A spin-7 Bose gas with collision energies 4, 7, 5, 0, 3, 3, 7, 4: bounds for all particle numbers

N bosons of spin f = 7 share one spatial mode, so each has 15 states. With n_F the number of pairs of total spin F = 0, 2, 4, 6, 8, 10, 12, 14,
H = 4 n₀ + 7 n₂ + 5 n₄ + 3 n₈ + 3 n₁₀ + 7 n₁₂ + 4 n₁₄.
Bound the ground-state energy E_N for every N, and the energy per pair e = lim 2E_N/N².

Bounds are rounded outwards (lower ones down, upper ones up), and the certificate's constant and x_F terms down. Gaps and percentages come from the printed numbers, and pair fractions are rounded to sum to 1.

The energy per pair is linear in the fractions x_F of pairs with each F, and any condensate bounds it from above. In one Zeeman state the x_F are squared Clebsch–Gordan coefficients, and the energies are about 4 for |7⟩, 5.444 for |6⟩, 4.409 for |5⟩, 4.141 for |4⟩, 3.365 for |3⟩, 3.936 for |2⟩, 4.320 for |1⟩ and 4.202 for |0⟩. The lowest has x = (0, 0, 0, 70/323, 440/3059, 5346/37145, 14300/82593, 1001/3105). Among all superpositions of two Zeeman states, the following have the two lowest interior minima. The state √p |7⟩ + √(1 − p) |−3⟩ has at most 4 p² + 3.3648 (1 − p)² + 4.4015 p(1 − p), which is at most 2.908 at p = 0.393. The state √p |7⟩ + √(1 − p) |−4⟩ has at most 4 p² + 4.1413 (1 − p)² + 3.8589 p(1 − p), which is at most 2.999 at p = 0.516. Varying all 15 amplitudes gives e ≤ 2.812, with x ≈ (0.00003, 0.00020, 0.03243, 0.23551, 0.29063, 0.10093, 0.03752, 0.30275).

For k = 1, …, 14, the rank-k multipole's square, N + 2 Σ R_k(F) n_F with the 6j symbol R_k(F) = 15{7 7 F; 7 7 k}, isn't negative. So G_k = Σ R_k(F) x_F ≥ −1/(N − 1), which tends to 0. Minimizing over the x_F under such conditions bounds e from below. Start from e ≥ 0 at x₆ = 1, and each time impose the violated one that gains most. Only the closest runners-up are named, and bounds come from the unrounded minima.
1. G₇ = (−8398 x₀ + 1121 x₂ + 2297 x₄ − 3027 x₆ + 2193 x₈ − 1531 x₁₀ + 2977 x₁₂ + 169 x₁₄)/8398 is −0.360 there. Imposing G₇ ≥ 0 gives e ≥ 1.739, at x₆ ≈ 0.420 and x₈ ≈ 0.580. In its place, G₁ (which was −0.63) would give 1.666, G₄ (which was −0.43) would give 1.204 and G₁₀ (which was −0.33) would give 0.999.
2. G₁ = (−56 x₀ − 53 x₂ − 46 x₄ − 35 x₆ − 20 x₈ − x₁₀ + 22 x₁₂ + 49 x₁₄)/56 is −0.470 there. Imposing G₁ ≥ 0 gives e ≥ 2.500, at x₆ ≈ 0.2838, x₈ ≈ 0.3646 and x₁₄ ≈ 0.3516. In its place, G₄ (which was −0.18) would give 2.286, G₈ (which was −0.065) would give 2.195 and G₉ (which was −0.049) would give 2.107.
3. G₈ ≈ x₀ − 0.3177 x₂ + 0.0043 x₄ + 0.1697 x₆ − 0.2353 x₈ + 0.2083 x₁₀ + 0.2117 x₁₂ + 0.0061 x₁₄ is −0.0355 there. Imposing G₈ ≥ 0 gives e ≥ 2.684, at x₆ ≈ 0.311, x₈ ≈ 0.301, x₁₂ ≈ 0.077 and x₁₄ ≈ 0.311. In its place, G₉ (which was −0.026) would give 2.629.
4. G₄ ≈ x₀ + 0.5079 x₂ − 0.1959 x₄ − 0.4307 x₆ + 0.0043 x₈ + 0.3929 x₁₀ − 0.1796 x₁₂ + 0.2583 x₁₄ is −0.0662 there. Imposing G₄ ≥ 0 gives e ≥ 2.750, at x₆ ≈ 0.245, x₈ ≈ 0.319, x₁₀ ≈ 0.101, x₁₂ ≈ 0.050 and x₁₄ ≈ 0.285. In its place, G₁₀ (which was −0.039) would give 2.733.
5. G₅ ≈ −x₀ − 0.2982 x₂ + 0.404 x₄ + 0.1767 x₆ − 0.3576 x₈ + 0.0529 x₁₀ + 0.2112 x₁₂ + 0.1291 x₁₄ is −0.018 there. Imposing G₅ ≥ 0 gives e ≥ 2.779, at x₄ ≈ 0.028, x₆ ≈ 0.242, x₈ ≈ 0.296, x₁₀ ≈ 0.092, x₁₂ ≈ 0.036 and x₁₄ ≈ 0.306.
All 14 now hold. As Σ x_F = 1,
4 x₀ + 7 x₂ + 5 x₄ + 3 x₈ + 3 x₁₀ + 7 x₁₂ + 4 x₁₄ ≥ 2.7791 + 8.196 G₇ + 0.4838 G₁ + 4.993 G₈ + 1.522 G₄ + 1.617 G₅ + 5.0027 x₀ + 4.8802 x₂,
so for every N, 2.7791 N(N − 1) − 16.8118 N ≤ 2E_N ≤ 2.812 N(N − 1). This certificate is rounded.

Unrounded, the best condensate has, for k ≤ 8, G₁ ≈ 0, G₂ ≈ 0.084, G₃ ≈ 0.32, G₄ ≈ 0.0047, G₅ ≈ 0.0031, G₆ ≈ 0.079, G₇ ≈ 0.00087, G₈ ≈ 0.0025. With its energy rounded up to 2.812, the excess of 0.0329 over 2.7791 comes from the certificate's terms (multiplier times value in the unrounded state), led by 4.993·0.00250 for G₈ (38%), 8.196·0.000870 for G₇ (22%), 1.522·0.00468 for G₄ (22%), 1.617·0.00307 for G₅ (15%) and 4.8802·0.000202 for x₂ (3%).

Any q of the bosons have at least the q-particle ground energy, so that energy per pair also bounds e. It can be taken for the plain H, or after subtracting the best multiples of the G_k.
q | levels | e ≥, plain | e ≥, with G_k | gap | time
2 | 8 | 0.000 | 2.779 | 2.6% | 2 ms
3 | 32 | 1.262 | 2.779 | 2.6% | 0.1 s
4 | 126 | 1.902 | 2.779 | 2.6% | 0.5 s
Gaps are shares of 163/40 − 2.812, the gain over the mean pair energy. So 2.779 ≤ e ≤ 2.812. With the energy capped at that upper bound, the linear program proves that the optimal condensate has x₀ ≤ 0.005 and a spin per boson, √(56 G₁), of at most 1.84.

At finite N, the bounds on E_N are:
N | ≥ (same certificate) | ≥ (linear program at this N) | ≤ (diagonalization) | ≤ (condensate)
4 | −17.0 | 4.6 | 11.5 | 16.9
5 | −14.3 | 10.6 | 21.1 | 28.2
6 | −8.8 | 20.4 | 32.7 | 42.2
8 | 10.5 | 47.8 | 67.3 | 78.8